Bounds on LiH₆⁷⁺ (centred octahedron, R = 1.5 bohr) carried over from other molecules

Two electrons move in the continuum around fixed nuclei: H(1) and H(2) are the poles of a regular octahedron and H(3), H(4), H(5) and H(6) go round its equator, all at a distance R from Li at its centre, where R = 1.5. In atomic units Ĥ = h₁ + h₂ + 1/r₁₂, with h = −∇²/2 − 3/r_Li − 1/r_H(1) − 1/r_H(2) − 1/r_H(3) − 1/r_H(4) − 1/r_H(5) − 1/r_H(6). Energies omit the nuclear repulsion, 6·3/1.5 + 12·1/2.1213 + 3·1/3 ≈ 18.657. The point group is Oh, with Li at (0, 0, 0) and H(1) at (0, 1.50, 0) and the others placed by symmetry. How well do certified results for other charges and sizes bound the energy E of its lowest singlet and triplet, with no new integral?

Bounds are rounded outwards (lower ones down, upper ones up), with L/κ and its weighted sum rounded down and the cost of missing charge up. Percentages come from the printed numbers.

Let another molecule have the certified lower bound L, and fit on some of these centres when enlarged κ times. Scaling gives κT − ΣZ/r + 1/r₁₂ ≥ L/κ with its charges Z, where T is the kinetic energy. Averaging over equivalent placings shares those charges out. From a library of solved molecules of comparable charge and size, a linear program picks some, with weights w that use no more repulsion than Ĥ has (Σw ≤ 1), and leave a share t = 1 − Σwκ ≥ 0 of T. If charges totalling z are missing once w is rounded down, they and tT are bounded like a hydrogenic atom, which costs z²/t for singlets and 5z²/(8t) for triplets. Then E is at least Σ wL/κ less that cost. Each row names a molecule, its charges and the centres that it is put on, and κ is the first two centres' distance here over that in the molecule (rounded up if irrational).

singlets of diatomics | L | κ | Z at Li | Z at H(1) | L/κ | w
Li₂⁴⁺ (3, 3) on Li, H(1) | −11.539 | 1.5/2 = 0.75 | 3 | 0.5 | −15.386 | 0.304
Li₂⁴⁺ (3, 3) on H(1), H(3) | −10.670 | 2.12132/3 ≈ 0.70711 | 0 | 1 | −15.090 | 0.088
Be₂⁶⁺ (4, 4) on H(1), H(3) | −18.805 | 2.12132/2.5 ≈ 0.84853 | 0 | 4/3 | −22.162 | 0.308
N₂¹²⁺ (7, 7) on Li, H(1) | −62.137 | 1.5/1 = 1.5 | 7 | 7/6 | −41.425 | 0.297
weighted sum |  | 0.99707292 | 2.991 | 5983/6000 | −25.1344 | 0.997

With z = 0.009 + 6·17/6000 and t = 0.00292708, E ≥ −25.1344 − 0.2310 = −25.3654.

singlets of up to five centres | L | κ | Z at Li | Z at H(1) | L/κ | w
B₃¹³⁺ (5, 5, 5) on H(1), Li, H(2) | −42.865 | 1.5/1 = 1.5 | 5 | 5/3 | −28.577 | 4/23
He₃H₂⁶⁺ (2, 2, 1, 2, 1) on Li, H(1), H(3), H(2), H(5) | −7.927 | 1.5/2.5 = 0.6 | 2 | 1 | −13.212 | 8/23
LiH₄⁵⁺ (3, 1, 1, 1, 1) on Li, H(1), H(3), H(2), H(5) | −12.619 | 1.5/1.5 = 1 | 3 | 2/3 | −12.619 | 5/23
LiHe₂H⁶⁺ (3, 2, 2, 1) on Li, H(1), H(2), H(3) | −15.395 | 1.5/1.25 = 1.2 | 3 | 5/6 | −12.830 | 6/23
weighted sum |  | 1 | 3 | 1 | −15.6557 | 1

No charge is missing, so E ≥ −15.6557.

singlets of up to seven centres | L | κ | Z at Li | Z at H(1) | L/κ | w
BeH₆⁸⁺ (4, 1, 1, 1, 1, 1, 1) on Li, H(1), H(2), H(3), H(4), H(5), H(6) | −25.631 | 1.5/1 = 1.5 | 4 | 1 | −17.088 | 3/11
B₃¹³⁺ (5, 5, 5) on H(1), Li, H(2) | −42.865 | 1.5/1 = 1.5 | 5 | 5/3 | −28.577 | 1/11
He₃H₂⁶⁺ (2, 2, 1, 2, 1) on Li, H(1), H(3), H(2), H(5) | −7.927 | 1.5/2.5 = 0.6 | 2 | 1 | −13.212 | 5/11
LiH₄⁵⁺ (3, 1, 1, 1, 1) on Li, H(1), H(3), H(2), H(5) | −12.619 | 1.5/1.5 = 1 | 3 | 2/3 | −12.619 | 2/11
weighted sum |  | 1 | 3 | 1 | −15.5581 | 1

No charge is missing, so E ≥ −15.5581. From above, the library's best singlet trial function for this shape, that of BeH₆⁸⁺ (4, 1, 1, 1, 1, 1, 1) on Li, H(1), H(2), H(3), H(4), H(5), H(6), with κ = 1.5, has T ≤ 13.849, 1/r₁₂ ≤ 2.215 and Σ1/r ≥ 7.425 at Li and 1.998 at H(1)/H(2)/H(3)/H(4)/H(5)/H(6), so E ≤ 13.849/1.5² + (2.215 − 3·7.425 − 6·1.998)/1.5 ≤ −15.210.

triplets of diatomics | L | κ | Z at Li | Z at H(1) | L/κ | w
Li₂⁴⁺ (3, 3) on H(1), H(3) | −10.670 | 2.12132/3 ≈ 0.70711 | 0 | 1 | −15.090 | 0.295
Be₂⁶⁺ (4, 4) on H(1), H(3) | −18.805 | 2.12132/2.5 ≈ 0.84853 | 0 | 4/3 | −22.162 | 0.188
CB⁹⁺ (6, 5) on Li, H(1) | −38.546 | 1.5/1.25 = 1.2 | 6 | 5/6 | −32.122 | 0.5
N₂¹²⁺ (7, 7) on H(1), H(2) | −57.681 | 3/1.5 = 2 | 0 | 7/3 | −28.841 | 0.015
weighted sum |  | 0.99812109 | 3 | 374/375 | −25.1117 | 0.998

With z = 6·1/375 and t = 0.00187891, E ≥ −25.1117 − 0.0852 = −25.1969.

triplets of up to five centres | L | κ | Z at Li | Z at H(1) | L/κ | w
B₃¹³⁺ (5, 5, 5) on H(1), Li, H(2) | −41.816 | 1.5/1 = 1.5 | 5 | 5/3 | −27.878 | 1/18
He₃H₂⁶⁺ (2, 2, 1, 2, 1) on Li, H(1), H(3), H(2), H(5) | −7.820 | 1.5/2.5 = 0.6 | 2 | 1 | −13.034 | 2/9
He₅⁸⁺ (2, 2, 2, 2, 2) on Li, H(1), H(3), H(2), H(5) | −14.484 | 1.5/1.25 = 1.2 | 2 | 4/3 | −12.070 | 11/36
BeH₄⁶⁺ (4, 1, 1, 1, 1) on Li, H(1), H(3), H(2), H(5) | −14.522 | 1.5/1.5 = 1 | 4 | 2/3 | −14.522 | 5/12
weighted sum |  | 1 | 3 | 1 | −14.1842 | 1

No charge is missing, so E ≥ −14.1842.

triplets of up to seven centres | L | κ | Z at Li | Z at H(1) | L/κ | w
H₇⁵⁺ (1, 1, 1, 1, 1, 1, 1) on Li, H(1), H(2), H(3), H(4), H(5), H(6) | −4.201 | 1.5/3 = 0.5 | 1 | 1 | −8.402 | 1/3
BeH₆⁸⁺ (4, 1, 1, 1, 1, 1, 1) on Li, H(1), H(2), H(3), H(4), H(5), H(6) | −16.976 | 1.5/1.5 = 1 | 4 | 1 | −16.976 | 1/3
BeH₆⁸⁺ (4, 1, 1, 1, 1, 1, 1) on Li, H(1), H(2), H(3), H(4), H(5), H(6) | −20.294 | 1.5/1 = 1.5 | 4 | 1 | −13.530 | 1/3
weighted sum |  | 1 | 3 | 1 | −12.9694 | 1

No charge is missing, so E ≥ −12.9694. From above, the library's best triplet trial function for this shape, that of BeH₆⁸⁺ (4, 1, 1, 1, 1, 1, 1) on Li, H(1), H(2), H(3), H(4), H(5), H(6), with κ = 1.5, has T ≤ 10.909, 1/r₁₂ ≤ 1.053 and Σ1/r ≥ 5.162 at Li and 1.933 at H(1)/H(2)/H(3)/H(4)/H(5)/H(6), so E ≤ 10.909/1.5² + (1.053 − 3·5.162 − 6·1.933)/1.5 ≤ −12.505.

Solving this system directly shows the losses. In brackets is each bound's distance from the direct upper bound, relative to the ionization energy (the ion's ground energy, from a separate trial function, less this level's upper bound: −8.500 + 15.272 = 6.772 for ¹A₁g, −8.500 + 12.591 = 4.091 for ³T₁u):

spin | direct enclosure | direct, without electron repulsion | carried lower bounds | carried upper bound
singlet | [−15.27409, −15.27266] | −17.002 (26%) | −25.3654 (149%), −15.6557 (5.7%), −15.5581 (4.2%) | −15.210 (0.93%)
triplet | [−12.59259, −12.59157] | −13.381 (19%) | −25.1969 (308%), −14.1842 (39%), −12.9694 (9.2%) | −12.505 (2.1%)

The carried bounds alone put the triplet at least 2.2406 above the singlet.